Bounds from closed walks for the attractive Hubbard model on a chain with four-rings and five sites per cell at n = 1

Spin-½ electrons move on an infinite one-dimensional lattice with sites A, B, C, D and E in each cell. Each cell's bonds, with the far end's cell offset in brackets, are of four types:
  α: A–C, B–D, with t = 1
  β: A–D, with t = 1
  γ: B–E, E–C(1), with t = 1
  δ: B–C, with t = 2
Coordination numbers are 2 for A, D and E, and 3 for B and C.

  H = −Σ_bonds t T_ij + Σ_sites U d_i,

with T_ij = Σ_σ (c†_iσ c_jσ + h.c.), n_i = n_i↑ + n_i↓ and d_i = n_i↑ n_i↓. Here U = −4. There is n = 1 electron per site, and e is the ground-state energy per site. What do closed walks prove about e and ⟨d⟩?

Bounds are rounded outwards (lower ones down, upper ones up). Gaps come from the printed bounds, as does the percentage after “at least”, which is rounded down.

The Langer–Mattis bound. The lattice is bipartite, so averaging over particle–hole conjugation makes every ⟨n_iσ⟩ = ½. Then b_iσ = (2n_i,−σ − 1)c_iσ has {b, b†} = 1 and ⟨{c, b†}⟩ = 0, so c and b obey Pauli's principle as two orbitals would. Since d = (c†b + b†c)/4 + n_σ/2, H is quadratic in them apart from U/4 per site, and a level ε of the hopping matrix gives the block [[ε, −0.5], [−0.5, 0]] for each spin. Filling the negative levels gives
  e ≥ −1 − avg √(ε² + 1),
where avg is the mean over that matrix's spectrum. The Fermi sea in a staggered potential ±Δ, averaged over its sign, has ⟨d_i⟩ = ¼ + m_i², m_i being its staggered shift of ⟨n_i↑⟩. With |U|m² ≥ 2Δm − Δ²/|U|,
  e ≤ −1 + Δ²/4 − avg √(ε² + Δ²).

At wave number k the levels solve ε⁵ − 9ε³ + (4 cos k)ε² + 5ε − 2 cos k = 0. Let w count the walks of j steps to each site, weighted by the product of their t. Then Σw², averaged over the start, is M_2j = avg ε^2j.
  From A (and likewise D), by j:
    1: 1 on C, D. Σw² = 2.
    2: 3 on B; 2 on A; 1 on E(−1). Σw² = 14.
    3: 9 on C; 5 on D; 3 on E; 1 on B(−1). Σw² = 116.
    4: 26 on B; 14 on A; 10 on E(−1); 3 on C(1); 2 on C(−1); 1 on D(−1). Σw² = 986.
    5: 76 on C; 40 on D; 29 on E; 15 on B(−1); 6 on B(1); 3 on A(−1), A(1); 2 on E(−2). Σw² = 8500.
    6: 221 on B; 116 on A; 91 on E(−1); 44 on C(1); 35 on C(−1); 18 on D(−1); 9 on D(1); 6 on E(1); 2 on B(−2). Σw² = 74184.
  From B (and likewise C), by j:
    1: 2 on C; 1 on D, E. Σw² = 6.
    2: 6 on B; 3 on A; 2 on E(−1); 1 on C(1). Σw² = 50.
    3: 17 on C; 9 on D; 7 on E; 2 on B(−1), B(1); 1 on A(1). Σw² = 428.
    4: 50 on B; 26 on A; 19 on E(−1); 12 on C(1); 4 on C(−1); 3 on D(1); 2 on D(−1), E(1). Σw² = 3714.
    5: 145 on C; 76 on D; 62 on E; 29 on B(−1), B(1); 15 on A(1); 6 on A(−1); 4 on E(−2); 2 on C(2). Σw² = 32608.
    6: 428 on B; 221 on A; 174 on E(−1); 135 on C(1); 68 on C(−1); 44 on D(1); 35 on D(−1); 31 on E(1); 4 on B(−2), B(2); 2 on A(2). Σw² = 289308.
  From E, by j:
    1: 1 on B, C(1). Σw² = 2.
    2: 2 on C, E, B(1); 1 on D, A(1). Σw² = 14.
    3: 7 on B, C(1); 3 on A, D(1); 2 on E(−1), E(1). Σw² = 124.
    4: 19 on C, B(1); 14 on E; 10 on D, A(1); 2 on B(−1), C(2). Σw² = 1126.
    5: 62 on B, C(1); 29 on A, D(1); 21 on E(−1), E(1); 4 on C(−1), B(2); 2 on D(−1), A(2). Σw² = 10292.
    6: 174 on C, B(1); 124 on E; 91 on D, A(1); 31 on B(−1), C(2); 6 on A(−1), D(2); 4 on E(−2), E(2). Σw² = 94516.
So M_2 = (2 × 2 + 2 × 6 + 2)/5 = 3.6, M_4 = (2 × 14 + 2 × 50 + 14)/5 = 28.4, M_6 = (2 × 116 + 2 × 428 + 124)/5 = 242.4, M_8 = (2 × 986 + 2 × 3714 + 1126)/5 = 2105.2, M_10 = 18501.6 and M_12 = 164300.

In x = ε², the square root has negative even derivatives and positive odd ones. So Gauss's quadrature overestimates its mean, and Radau's, with an extra node at x = 0, underestimates it.
  One Gauss node, at M_2: e ≥ −1 − √(3.6 + 1) ≥ −3.1448.
  One Radau node, at M_4/M_2 = 71/9 with weight M_2²/M_4 = 162/355, and Δ = 1.5: −1 + 0.5625 − (193/355) × 1.5 − (162/355)√(71/9 + 2.25) gives e ≤ −2.7060.
More nodes are zeros of the orthogonal polynomials P_(j+1) = εP_j − a_j P_(j−1), with a_j = 3.6, 193/45, 2065/1737, 114237/79709, ≈5.7817, ≈1.0855. Numbers marked ≈ are rounded from exact fractions, which the later steps use. An equation with ≈ has rounded coefficients, and the nodes solve the exact one. Each sum is of weight × square root, and its bound is certified from unrounded values.
  Gauss, to M_6: 193x² − 1752x + 826 = 0 at 0.49888 and 8.57884; 0.61620 × 1.22429 + 0.38380 × 3.09497 ≈ 1.94226, so e ≥ −2.9423.
  Radau, to M_8, Δ = 1.47: 413x² − 4341x + 6437 = 0 at 1.78647 and 8.72442; 0.39438 × 1.47000 + 0.24268 × 1.98680 + 0.36294 × 3.29929 ≈ 2.25934, so e ≤ −2.7191.
  Gauss, to M_10: 4231x³ − 68934x² + 288007x − 104694 = 0 at 0.40106, 6.74656 and 9.14498; 0.59273 × 1.18366 + 0.15100 × 2.78326 + 0.25627 × 3.18512 ≈ 1.93811, so e ≥ −2.9382.
  Radau, to M_12, Δ = 1.46: x³ − 17.378x² + 79.48x − 41.662 ≈ 0 at 0.60024, 7.40668 and 9.37113; 0.16014 × 1.46000 + 0.44044 × 1.65283 + 0.20738 × 3.08841 + 0.19204 × 3.39157 ≈ 2.25357, so e ≤ −2.7206.
Walks of 16 steps give −2.9374 ≤ e ≤ −2.7206, and of 24 or 32 steps give −2.9372 ≤ e ≤ −2.7206, in <0.1 s. By Radau's rule the lower formula is at most −2.9371.

Anderson's bound instead spreads one cell of H − μN over equivalent terms of an operator h on the sites A0 B0 C0 D0 E0 C1, numbered from 1, and takes its lowest level over all particle numbers. Sites are named by position, so B1 is site B of cell 1. The best weights, at μ = −2, round to
  h = −0.84 T_13 − 1.16 T_24 − T_14 − 1.65 T_25 − 0.35 T_56 − 2 T_23 − 4.74 d_1 − 3.26 d_4 − 6.88 d_2 − 1.45 d_3 + 0.33 d_6 − 4 d_5 + 2.37 n_1 + 1.63 n_4 + 3.44 n_2 + 0.73 n_3 − 0.17 n_6 + 2 n_5.
With 0, 1, 2, … electrons the lowest levels are about 0.00, −1.03, −3.64, −3.88, −4.28, −4.472, −4.474, −4.469, −4.29, −3.88, −3.65, −1.03, 0.00. The proved minimum gives e ≥ [−4.4736 − 2 × 5]/5 ≥ −2.8948. A separate certificate, not shown, has less rounded coefficients, and its own minimum over all particle numbers gives −2.8946.
Below, U varies, and the best bounds' gap is relative to U/2 minus the upper bound.
U | Langer–Mattis | cluster | upper bound | gap
−1 | −1.8106 | −1.8717 | −1.7657 | 3.5%
−2 | −2.1570 | −2.1793 | −2.0336 | 12%
−4 | −2.9372 | −2.8946 | −2.7206 | 24%
−8 | −4.6676 | −4.5751 | −4.4217 | 36%
−16 | −8.4057 | −8.3176 | −8.2212 | 44%
The cluster is better at U = −4, −8 and −16. At large |U| the two formulas tend to U/2 − 7.2/|U| and U/2 − 3.6/|U|.

At U = −4, a matrix-product state of bond dimension 100 improves the upper bound to −2.8261, so at least 48% of the gap between the two 32-step bounds lies on the upper side. Thus −2.8946 ≤ e ≤ −2.8261. The lower bound comes from the separate certificate for the cluster. Since e is concave in U with slope ⟨d⟩, the chord to U = −1 gives ⟨d⟩ ≥ (−1.8106 + 2.8261)/3 ≥ 0.338, and that to U = −8 gives ⟨d⟩ ≤ (−2.8261 + 4.5751)/4 ≤ 0.438. Uncertified, the lower formula's slope is 0.410, and the best trial state has 0.394.